A sum of squares for the Ising model in a tilted field on an infinite chain with third-neighbour bonds

Each site has a spin ½ with Pauli matrices X, Y, Z, and a string is a product of these. H is the sum of h over all shifts of the site numbers. Enclose the ground-state energy per site, e₀, for
  (a) h = 3Z₁Z₂ + 3Z₁Z₄ − 2X₁ − Z₁
  (b) h = 3Z₁Z₂ + 4Z₁Z₄ − X₁ − Z₁
  (c) h = −3Z₁Z₂ − Z₁Z₄ − 5X₁ − Z₁

Bounds are rounded outwards (lower ones down, upper ones up). Unless stated otherwise, percentages come from the rounded numbers as printed.

(a) Giving each term its own lowest eigenvalue, e₀ ≥ −9. The aim is to write the energy as a constant plus squares A†A, whose means cannot be negative. H is unchanged by shifts. Average the ground state over them, and write ≃ between operators that then have equal means. In A†A, two strings with real coefficients leave a cross term only if they commute, and a relative factor i reverses that. Take
  A₁ = 12 + 6Z₁Z₄ + 6Z₃Z₄ − 3X₄ − Z₄ − iY₁Z₂
    A₁†A₁ = 227 + 144Z₁Z₄ + 144Z₃Z₄ − 72X₄ − 24Z₄ + 72Z₁Z₃ − 12Z₁ − 12X₁Z₂Z₄ − 12Z₃ ≃ 227 + 144Z₁Z₄ + 144Z₁Z₂ − 72X₁ − 48Z₁ + 72Z₁Z₃ − 12X₁Z₂Z₄
  A₂ = 3Z₁Z₄ − 3Z₃Z₄ + iY₁Z₂ − 2iY₁Z₄
    A₂†A₂ = 23 − 18Z₁Z₃ + 6X₁Z₂Z₄ − 12X₁ − 4Z₂Z₄ ≃ 23 − 22Z₁Z₃ + 6X₁Z₂Z₄ − 12X₁
Let W = A₁†A₁ + 2A₂†A₂, and compare it with the energy term by term:
operator | coefficient in W | in 48h
Z₁Z₂ | 144 | 144
Z₁Z₄ | 144 | 144
X₁ | −72 + 2·(−12) = −96 | −96
Z₁ | −48 | −48
Z₁Z₃ | 72 + 2·(−22) = 28 | 0
X₁Z₂Z₄ | −12 + 2·6 = 0 | 0
1 | 227 + 2·23 = 273 | 0
So 48h ≃ W − 273 − 28Z₁Z₃. As ⟨W⟩ ≥ 0 and no string's mean exceeds 1 in size, e₀ ≥ (−273 − 28)/48 = −301/48 ≥ −6.2709.

For an upper bound, start from the uniform mixture with Z₁Z₂ = Z₂Z₃ = −1, repeated every two sites. With c = cos θ and s = sin θ, U = exp(iθG/2) has U†PU = cP + i·sPG if P anticommutes with G. Apply U, with all its repeats, in turn for
  G = Z₁Y₂, c₁ = 40/41, s₁ = 9/41
  G = Z₂Y₃, c₂ = 40/41, s₂ = 9/41
Only products of the fixed strings have nonzero means in the starting state, so ⟨Z₁Z₂⟩ = ⟨Z₁Z₄⟩ = ⟨Z₂Z₃⟩ = ⟨Z₂Z₅⟩ = −c₁c₂ = −1600/1681, ⟨X₁⟩ = c₁s₂ = 360/1681, ⟨Z₁⟩ = ⟨Z₂⟩ = 0, ⟨X₂⟩ = s₁c₂ = 360/1681. The terms of h and of its shift by 1 give e₀ ≤ [3·(−1600/1681) + 3·(−1600/1681) − 2·(360/1681) + 3·(−1600/1681) + 3·(−1600/1681) − 2·(360/1681)]/2 ≤ −6.1392.

Hence −6.2709 ≤ e₀ ≤ −6.1392, a gap of 2.1% of the trial energy's depth below the spectrum's mean (at 0). A ring of 12 sites gives −6.168 (uncertified). Of the unrounded lower bound's slack in that ring, in shares rounded to add up, the squares in turn hold 60%, 24%, and the leftover terms 16%.

(b) Term by term, e₀ ≥ −9. Average as before. Take
  A₁ = 8 + 12Z₁Z₄ − Z₄ − 2iY₁Z₄ + 4Z₂Z₄
    A₁†A₁ = 229 + 192Z₁Z₄ − 16Z₄ + 64Z₂Z₄ − 24Z₁ − 48X₁ + 96Z₁Z₂ − 8Z₂ ≃ 229 + 192Z₁Z₄ − 48Z₁ + 64Z₁Z₃ − 48X₁ + 96Z₁Z₂
Let W = A₁†A₁:
operator | in W | in 48h
Z₁Z₂ | 96 | 144
Z₁Z₄ | 192 | 192
X₁ | −48 | −48
Z₁ | −48 | −48
Z₁Z₃ | 64 | 0
1 | 229 | 0
So 48h ≃ W − 229 + 48Z₁Z₂ − 64Z₁Z₃. Thus e₀ ≥ (−229 − 48 − 64)/48 = −341/48 ≥ −7.1042.

For an upper bound, take the uniform mixture with Z₁ = 1, Z₁Z₄ = −1, repeated every two sites. Only products of the fixed strings have nonzero means, so ⟨Z₁Z₂⟩ = ⟨Z₂Z₃⟩ = ⟨Z₂Z₅⟩ = ⟨Z₂⟩ = −1, ⟨X₁⟩ = ⟨X₂⟩ = 0. The terms of h and of its shift by 1 give e₀ ≤ [3·(−1) + 4·(−1) − 1 + 3·(−1) + 4·(−1) + 1]/2 = −7.

Hence −7.1042 ≤ e₀ ≤ −7, a gap of 1.5% of the trial energy's depth below the spectrum's mean (at 0). A ring of 12 sites gives −7.036.

(c) Term by term, e₀ ≥ −10. Average as before. Take
  A₁ = 6 − 3Z₁Z₂ − Z₂Z₅ − 4X₂ − Z₂
    A₁² = 63 − 36Z₁Z₂ − 12Z₂Z₅ − 48X₂ − 12Z₂ + 6Z₁Z₅ + 6Z₁ + 2Z₅ ≃ 63 − 36Z₁Z₂ − 12Z₁Z₄ − 48X₁ − 4Z₁ + 6Z₁Z₅
  A₂ = 3 − 2X₅ − 2Z₅ − Z₁Z₅
    A₂² = 18 − 12X₅ − 12Z₅ − 6Z₁Z₅ + 4Z₁ ≃ 18 − 12X₁ − 8Z₁ − 6Z₁Z₅
Let W = A₁² + A₂²:
operator | in W | in 12h
Z₁Z₂ | −36 | −36
Z₁Z₄ | −12 | −12
X₁ | −48 − 12 = −60 | −60
Z₁ | −4 − 8 = −12 | −12
Z₁Z₅ | 6 − 6 = 0 | 0
1 | 63 + 18 = 81 | 0
So 12h ≃ W − 81. As ⟨W⟩ ≥ 0, e₀ ≥ −27/4 = −6.75.

For an upper bound, take the state (unnormalized, with Z = 1 on ↑), repeated every two sites:
  7|↑↑⟩ + 2|↑↓⟩ + 2|↓↑⟩ + |↓↓⟩ on sites 2 and 3, with ⟨X₂⟩ = ⟨X₃⟩ = 16/29, ⟨Z₂⟩ = ⟨Z₃⟩ = 24/29, ⟨Z₂Z₃⟩ = 21/29
A term's mean is the product of its parts' means in the blocks. The terms of h and of its shift by 1 give e₀ ≤ [−3·(24/29)·(24/29) − (24/29)·(24/29) − 5·(16/29) − 24/29 − 3·(21/29) − (24/29)·(24/29) − 5·(16/29) − 24/29]/2 ≤ −6.3846.

Hence −6.75 ≤ e₀ ≤ −6.3846, a gap of 5.7% of the trial energy's depth below the spectrum's mean (at 0). A ring of 12 sites gives −6.412. The squares hold 84%, 16%.